A quantum dot of 21 unit cubes in four layers

Layer 1:
· · · · ·
· · · · ·
· · A · ·
· · · · ·

Layer 2:
· · · · ·
B C D E ·
F G H I J
· K · · ·

Layer 3:
· · · L ·
· M N O ·
P Q R S ·
· · · · ·

Layer 4:
· · · · ·
· T · · ·
· · · U ·
· · · · ·

Layers are stacked along z, with x to the right and y up the page. Bound the lowest eigenvalue λ of the continuum −∇² in the union of A to U, with ψ = 0 on its surface. Where is the coarse lower bound's slack?

Bounds are rounded outwards (lower ones down, upper ones up). Gaps come from the printed bounds.

Enlarging the dot lowers λ, so the enclosing 5×4×4 box gives λ ≥ π²(1/25 + 1/16 + 1/16) ≥ 1.628. The ball of the same volume 21, with a radius just under 1.7115, lies lower too (Faber–Krahn), so λ ≥ π²/1.7115² ≥ 3.369. Along a wall-to-wall chord of length ℓ, the kinetic energy is at least π²/ℓ² per unit probability. Summed over the axis-parallel chords through a point, 1/ℓ² is 1/16 + 1/9 + 1/9 = 41/144 in C and S; 1/25 + 1/9 + 1/4 = 361/900 in G, H and I; 1/16 + 1/9 + 1/4 = 61/144 in R; 1/9 + 1/9 + 1/4 = 17/36 in M and O; 1/25 + 1/4 + 1/4 = 27/50 in F; 1/16 + 1/4 + 1/4 = 9/16 in D, E and Q; and no less in A, B, J, K, L, N, P, T and U. So λ ≥ 41π²/144 ≥ 2.810.

A plane section, which costs at least its own lowest level (certified separately), can replace two of the chords. Each cube then pays for its section and for the chord normal to it.

normal | sections and their lower bounds | a cheapest cube | λ ≥
x | EILOSU 4.47; CGKMQT 4.48; ADHNR 4.69; BFP 9.58; J 19.73 | I: 4.47 + π²/25 | 4.86
y | AFGHIJPQRSU 2.81; BCDEMNOT 3.40; K, L 19.73 | G: 2.81 + π²/9 | 3.90
z | BCDEFGHIJK 2.86; LMNOPQRS 3.41; A, T, U 19.73 | C: 2.86 + π²/9 | 3.95

The inscribed 3×2×2 box CDEGHIMNOQRS gives λ ≤ 11π²/18 ≤ 6.032. A better trial state mixes the normalized ground states of four boxes, each extended by zero: u₁ on CDEGHIMNOQRS (3×2×2, level 6.032), u₂ on BCDEFGHI (4×2×1, level 12.96), u₃ on FGHIPQRS (4×1×2, level 12.96) and u₄ on AHR (1×1×3, level 20.84). Where they overlap, (∫uᵢuⱼ, ∫∇uᵢ·∇uⱼ) is (0.534, 2.97) for u₁u₂ and u₁u₃; (0.348, 1.63) for u₁u₄; (0.360, 2.00) for u₂u₃; (0.249, 1.05) for u₂u₄; (0.469, 5.45) for u₃u₄. These are rounded to the safe side, and ψ = 50u₁ + 2u₂ + u₃ + u₄ has ∫ψ² ≥ 2704.374 and ∫|∇ψ|² ≤ 16242.74, so λ ≤ 6.007.

Hersch's method gives each shared face its own number p, and adds p∫ψ² over that face to the energy on one side and −p∫ψ² on the other, which changes nothing in total. Each cube then separates into intervals with these Robin coefficients at their ends (∞ at walls), and λ is at least the lowest cube's level. The table gives each interval's two coefficients and its ground state, with rounded constants and coordinates measured within the cube, and adds up the exact levels, each rounded down.

cube | x ends: ground state | y | z | level ≥
A | (∞, ∞): sin(πx) | (∞, ∞): sin(πy) | (∞, −3.7): sinh(3.70z) | 9.86 + 9.86 − 13.66 = 6.06
B | (∞, −2.1): sinh(2.03x) | (−1, ∞): (1−y) | (∞, ∞): sin(πz) | −4.12 + 9.86 = 5.74
C | (2.1, −0.4): sin(0.736x + 0.34) | (−0.2, ∞): sin(1.43(1−y)) | (∞, 0.2): sin(1.69z) | 0.54 + 2.05 + 2.85 = 5.44
D | (0.4, 0.6): cos(0.956x − 0.40) | (−0.2, ∞): sin(1.43(1−y)) | (∞, 0): sin(πz/2) | 0.91 + 2.05 + 2.46 = 5.42
E | (−0.6, ∞): sin(1.05(1−x)) | (−0.2, ∞): sin(1.43(1−y)) | (∞, −0.1): sin(1.50z) | 1.10 + 2.05 + 2.26 = 5.41
F | (∞, −1.7): sinh(1.55x) | (∞, 1): sin(2.03y) | (∞, 0.8): sin(1.96z) | −2.42 + 4.11 + 3.83 = 5.52
G | (1.7, −0.3): sin(0.774x + 0.43) | (3.7, 0.2): sin(1.36y + 0.35) | (∞, 0.3): sin(1.74z) | 0.59 + 1.85 + 3.03 = 5.47
H | (0.3, 0.9): cos(1.01x − 0.29) | (∞, 0.2): sin(1.69y) | (3.7, 0): cos(1.25(1−z)) | 1.02 + 2.85 + 1.55 = 5.42
I | (−0.9, 3.7): sinh(0.526(1−x) + 0.14) | (∞, 0.2): sin(1.69y) | (∞, 0.2): sin(1.69z) | −0.28 + 2.85 + 2.85 = 5.42
J | (−3.7, ∞): sinh(3.70(1−x)) | (∞, ∞): sin(πy) | (∞, ∞): sin(πz) | −13.66 + 9.86 + 9.86 = 6.06
K | (∞, ∞): sin(πx) | (∞, −3.7): sinh(3.70y) | (∞, ∞): sin(πz) | 9.86 − 13.66 + 9.86 = 6.06
L | (∞, ∞): sin(πx) | (−3.7, ∞): sinh(3.70(1−y)) | (∞, ∞): sin(πz) | 9.86 − 13.66 + 9.86 = 6.06
M | (∞, −0.1): sin(1.50x) | (−0.2, ∞): sin(1.43(1−y)) | (−0.2, 3.7): sin(1.10(1−z) + 0.29) | 2.26 + 2.05 + 1.21 = 5.52
N | (0.1, 0.4): cos(0.679x − 0.15) | (0.1, ∞): sin(1.63(1−y)) | (0, ∞): cos(πz/2) | 0.46 + 2.66 + 2.46 = 5.58
O | (−0.4, ∞): sin(1.26(1−x)) | (−0.2, 3.7): sin(1.10(1−y) + 0.29) | (0.1, ∞): sin(1.63(1−z)) | 1.59 + 1.21 + 2.66 = 5.46
P | (∞, −2.2): sinh(2.14x) | (∞, ∞): sin(πy) | (−0.8, ∞): sin(0.759(1−z)) | −4.58 + 9.86 + 0.57 = 5.85
Q | (2.2, −0.3): sin(0.862x + 0.37) | (∞, 0.2): sin(1.69y) | (−0.3, ∞): sin(1.35(1−z)) | 0.74 + 2.85 + 1.82 = 5.41
R | (0.3, 0.5): cos(0.861x − 0.34) | (∞, −0.1): sin(1.50y) | (0, ∞): cos(πz/2) | 0.74 + 2.26 + 2.46 = 5.46
S | (−0.5, ∞): sin(1.17(1−x)) | (∞, 0.2): sin(1.69y) | (−0.2, 3.7): sin(1.10(1−z) + 0.29) | 1.35 + 2.85 + 1.21 = 5.41
T | (∞, ∞): sin(πx) | (∞, ∞): sin(πy) | (−3.7, ∞): sinh(3.70(1−z)) | 9.86 + 9.86 − 13.66 = 6.06
U | (∞, ∞): sin(πx) | (∞, ∞): sin(πy) | (−3.7, ∞): sinh(3.70(1−z)) | 9.86 + 9.86 − 13.66 = 6.06

Hence λ ≥ 5.41, set by E, Q and S, which beats the planes' 4.86. Subdividing tightens this. Each row below uses the optimal p on its grid for the lower bound, and Rayleigh–Ritz with piecewise triquadratic functions for the upper one. Graded parts grow as 1:3:5 from both ends.

parts per side | numbers p | functions | lower | upper | gap/upper | time
1 | 31 | 67 | 5.48 | 5.81 | 5.7% | 9 ms
2 equal | 376 | 887 | 5.55 | 5.74 | 3.3% | 40 ms
4 equal | 3520 | 8815 | 5.624 | 5.711 | 1.5% | 0.7 s
4 graded | 3520 | 8815 | 5.649 | 5.705 | 0.98% | 0.8 s
6 graded | 12456 | 31847 | 5.673 | 5.701 | 0.49% | 9.8 s

With undivided cubes, the best p makes all 21 levels equal, and their Lagrange multipliers act as probabilities. On the best trial state the 21 inequalities have a total slack of 5.701 − 5.48 ≈ 0.22. The shares, uncertified, are:

cube | multiplier | trial probability | slack
H | 15.2% | 15.3% | 22.9%
D | 12.7% | 13.6% | 1.4%
R | 12.2% | 13.5% | 0.8%
N | 12.5% | 13.2% | 1.4%
G | 9.2% | 7.9% | 15.8%
Q | 7.2% | 6.5% | 9.3%
C | 6.3% | 6.2% | 7.1%
M | 6.2% | 5.7% | 10.3%
I | 4.1% | 4.4% | 4.7%
S | 4.1% | 4.3% | 6.6%
O | 4.2% | 4.3% | 6.7%
E | 3.8% | 4.1% | 0.6%
F | 0.7% | 0.4% | 2.1%
P | 0.4% | 0.2% | 1.4%
B | 0.3% | 0.2% | 1.5%
A | 0.3% | 0.1% | 2.5%
K | 0.2% | 0.1% | 1.5%
T | 0.1% | <0.1% | 1.1%
L | 0.1% | <0.1% | 0.8%
U | 0.1% | <0.1% | 0.9%
J | 0.1% | <0.1% | 0.6%